Pair creation of bosons on a graph of six sites and seven bonds

The a are boson annihilation operators. Enclose the lowest eigenvalue E₀ of
  (a) H = 9a₁†a₁ + 9a₂†a₂ + 9a₃†a₃ + 9a₄†a₄ + 9a₅†a₅ + 9a₆†a₆ + (2a₁a₂ + 2a₁a₃ + 2a₂a₃ + 2a₃a₄ + 2a₃a₅ + 2a₃a₆ + 2a₅a₆ + h.c.)
  (b) H = 4a₁†a₁ + 4a₂†a₂ + 4a₃†a₃ + 4a₄†a₄ + 4a₅†a₅ + 4a₆†a₆ + (a₁a₂ + a₁a₃ + a₂a₃ + a₃a₄ + a₃a₅ + a₃a₆ + a₅a₆ + h.c.)
  (c) H = 6a₁†a₁ + 6a₂†a₂ + 10a₃†a₃ + 10a₄†a₄ + 10a₅†a₅ + 10a₆†a₆ − (2a₁a₂ − a₁a₃ − a₂a₃ + 2a₃a₄ + 2a₃a₅ + 2a₃a₆ − a₅a₆ + h.c.)

Bounds are rounded outwards (lower ones down, upper ones up). Percentages come from the rounded numbers as printed.

(a) Write |A|² for A†A, and share each pair term between the squares of its two sites:
  |8a₁ + a₂† + a₃†|² = 2 + 64a₁†a₁ + a₂†a₂ + a₃†a₃ + (8a₁a₂ + 8a₁a₃ + a₃†a₂ + h.c.)
  |a₁† + 8a₂ + a₃†|² = 2 + a₁†a₁ + 64a₂†a₂ + a₃†a₃ + (8a₁a₂ + a₃†a₁ + 8a₂a₃ + h.c.)
  |a₁† + a₂† + 8a₃ + a₄† + a₅† + a₆†|² = 5 + a₁†a₁ + a₂†a₂ + 64a₃†a₃ + a₄†a₄ + a₅†a₅ + a₆†a₆ + (a₂†a₁ + 8a₁a₃ + a₄†a₁ + a₅†a₁ + a₆†a₁ + 8a₂a₃ + a₄†a₂ + a₅†a₂ + a₆†a₂ + 8a₃a₄ + 8a₃a₅ + 8a₃a₆ + a₅†a₄ + a₆†a₄ + a₆†a₅ + h.c.)
  |a₃† + 8a₄|² = 1 + a₃†a₃ + 64a₄†a₄ + (8a₃a₄ + h.c.)
  |a₃† + 8a₅ + a₆†|² = 2 + a₃†a₃ + 64a₅†a₅ + a₆†a₆ + (8a₃a₅ + a₆†a₃ + 8a₅a₆ + h.c.)
  |a₃† + a₅† + 8a₆|² = 2 + a₃†a₃ + a₅†a₅ + 64a₆†a₆ + (a₅†a₃ + 8a₃a₆ + 8a₅a₆ + h.c.)
Subtracting these from H with weights 1/8, 1/8, 1/8, 1/8, 1/8, 1/8 leaves R, where
  8R = −14 + 6a₁†a₁ + 6a₂†a₂ + 3a₃†a₃ + 7a₄†a₄ + 6a₅†a₅ + 6a₆†a₆ − (a₂†a₁ + a₃†a₁ + a₄†a₁ + a₅†a₁ + a₆†a₁ + a₃†a₂ + a₄†a₂ + a₅†a₂ + a₆†a₂ + a₅†a₃ + a₆†a₃ + a₅†a₄ + a₆†a₄ + a₆†a₅ + h.c.).
The quadratic part of 8R is (1/3)|−a₁ − a₂ + 3a₃ − a₅ − a₆|² + (1/7)|−a₁ − a₂ + 7a₄ − a₅ − a₆|² + (1/2436)|116a₁ − 31a₂ − 31a₅ − 31a₆|² + (7/9860)|85a₂ − 31a₅ − 31a₆|² + (7/4590)|54a₅ − 31a₆|² + (161/54)|a₆|², so E₀ ≥ −7/4 = −1.75.

For an upper bound, take (10 − a₁†a₂† − a₁†a₃† − a₂†a₃† − a₃†a₄† − a₃†a₅† − a₃†a₆† − a₅†a₆†)|0⟩. With amplitudes v₀ and vᵢⱼ, pair couplings g and frequencies ω, the energy is 2v₀Σ gᵢⱼvᵢⱼ + Σ (ωᵢ + ωⱼ)vᵢⱼ² over the squared norm. So ⟨H⟩ = [20·(−14) + 18 + 18 + 18 + 18 + 18 + 18 + 18]/107 = −154/107 ≤ −1.4392.

Hence −1.75 ≤ E₀ ≤ −1.4392, a gap of 22% of the trial energy's depth below the vacuum (at 0). Numerically (uncertified) E₀ ≈ −1.6710, so the upper bound has 75% of the slack.

(b) Take
  |6a₁ + a₂† + a₃†|² = 2 + 36a₁†a₁ + a₂†a₂ + a₃†a₃ + (6a₁a₂ + 6a₁a₃ + a₃†a₂ + h.c.)
  |a₁† + 6a₂ + a₃†|² = 2 + a₁†a₁ + 36a₂†a₂ + a₃†a₃ + (6a₁a₂ + a₃†a₁ + 6a₂a₃ + h.c.)
  |a₁† + a₂† + 6a₃ + a₄† + a₅† + a₆†|² = 5 + a₁†a₁ + a₂†a₂ + 36a₃†a₃ + a₄†a₄ + a₅†a₅ + a₆†a₆ + (a₂†a₁ + 6a₁a₃ + a₄†a₁ + a₅†a₁ + a₆†a₁ + 6a₂a₃ + a₄†a₂ + a₅†a₂ + a₆†a₂ + 6a₃a₄ + 6a₃a₅ + 6a₃a₆ + a₅†a₄ + a₆†a₄ + a₆†a₅ + h.c.)
  |a₃† + 6a₄|² = 1 + a₃†a₃ + 36a₄†a₄ + (6a₃a₄ + h.c.)
  |a₃† + 6a₅ + a₆†|² = 2 + a₃†a₃ + 36a₅†a₅ + a₆†a₆ + (6a₃a₅ + a₆†a₃ + 6a₅a₆ + h.c.)
  |a₃† + a₅† + 6a₆|² = 2 + a₃†a₃ + a₅†a₅ + 36a₆†a₆ + (a₅†a₃ + 6a₃a₆ + 6a₅a₆ + h.c.)
Subtracting these from H with weights 1/12, 1/12, 1/12, 1/12, 1/12, 1/12 leaves R, where
  12R = −14 + 10a₁†a₁ + 10a₂†a₂ + 7a₃†a₃ + 11a₄†a₄ + 10a₅†a₅ + 10a₆†a₆ − (a₂†a₁ + a₃†a₁ + a₄†a₁ + a₅†a₁ + a₆†a₁ + a₃†a₂ + a₄†a₂ + a₅†a₂ + a₆†a₂ + a₅†a₃ + a₆†a₃ + a₅†a₄ + a₆†a₄ + a₆†a₅ + h.c.).
Its quadratic part is diagonally dominant, hence nonnegative, so E₀ ≥ −7/6 ≥ −1.1667.

For an upper bound, take (9 − a₁†a₂† − a₁†a₃† − a₂†a₃† − a₃†a₄† − a₃†a₅† − a₃†a₆† − a₅†a₆†)|0⟩. So ⟨H⟩ = [18·(−7) + 8 + 8 + 8 + 8 + 8 + 8 + 8]/88 = −35/44 ≤ −0.7954.

Hence −1.1667 ≤ E₀ ≤ −0.7954, a gap of 47% of the trial energy's depth below the vacuum (at 0). Numerically E₀ ≈ −0.9624, so the lower bound has 55% of the slack.

(c) Take
  |10a₁ − 2a₂† + a₃†|² = 5 + 100a₁†a₁ + 4a₂†a₂ + a₃†a₃ − (20a₁a₂ − 10a₁a₃ + 2a₃†a₂ + h.c.)
  |−2a₁† + 10a₂ + a₃†|² = 5 + 4a₁†a₁ + 100a₂†a₂ + a₃†a₃ − (20a₁a₂ + 2a₃†a₁ − 10a₂a₃ + h.c.)
  |a₁† + a₂† + 18a₃ − 2a₄† − 2a₅† − 2a₆†|² = 14 + a₁†a₁ + a₂†a₂ + 324a₃†a₃ + 4a₄†a₄ + 4a₅†a₅ + 4a₆†a₆ + (a₂†a₁ + 18a₁a₃ − 2a₄†a₁ − 2a₅†a₁ − 2a₆†a₁ + 18a₂a₃ − 2a₄†a₂ − 2a₅†a₂ − 2a₆†a₂ − 36a₃a₄ − 36a₃a₅ − 36a₃a₆ + 4a₅†a₄ + 4a₆†a₄ + 4a₆†a₅ + h.c.)
  |−a₃† + 9a₄|² = 1 + a₃†a₃ + 81a₄†a₄ − (9a₃a₄ + h.c.)
  |−2a₃† + 18a₅ + a₆†|² = 5 + 4a₃†a₃ + 324a₅†a₅ + a₆†a₆ − (36a₃a₅ + 2a₆†a₃ − 18a₅a₆ + h.c.)
  |−2a₃† + a₅† + 18a₆|² = 5 + 4a₃†a₃ + a₅†a₅ + 324a₆†a₆ − (2a₅†a₃ + 36a₃a₆ − 18a₅a₆ + h.c.)
Subtracting these from H with weights 1/20, 1/20, 1/36, 1/9, 1/36, 1/36 leaves R, where
  180R = −230 + 139a₁†a₁ + 139a₂†a₂ + 102a₃†a₃ + 160a₄†a₄ + 155a₅†a₅ + 155a₆†a₆ − (5a₂†a₁ − 18a₃†a₁ − 10a₄†a₁ − 10a₅†a₁ − 10a₆†a₁ − 18a₃†a₂ − 10a₄†a₂ − 10a₅†a₂ − 10a₆†a₂ − 10a₅†a₃ − 10a₆†a₃ + 20a₅†a₄ + 20a₆†a₄ + 20a₆†a₅ + h.c.).
Its quadratic part is diagonally dominant, hence nonnegative, so E₀ ≥ −23/18 ≥ −1.2778.

For an upper bound, take (13 + 2a₁†a₂† − a₁†a₃† − a₂†a₃† + a₃†a₄† + a₃†a₅† + a₃†a₆† − a₅†a₆†)|0⟩. So ⟨H⟩ = [26·(−13) + 12·4 + 16 + 16 + 20 + 20 + 20 + 20]/179 = −178/179 ≤ −0.9944.

Hence −1.2778 ≤ E₀ ≤ −0.9944, a gap of 28% of the trial energy's depth below the vacuum (at 0). Numerically E₀ ≈ −1.1579, so the upper bound has 58% of the slack.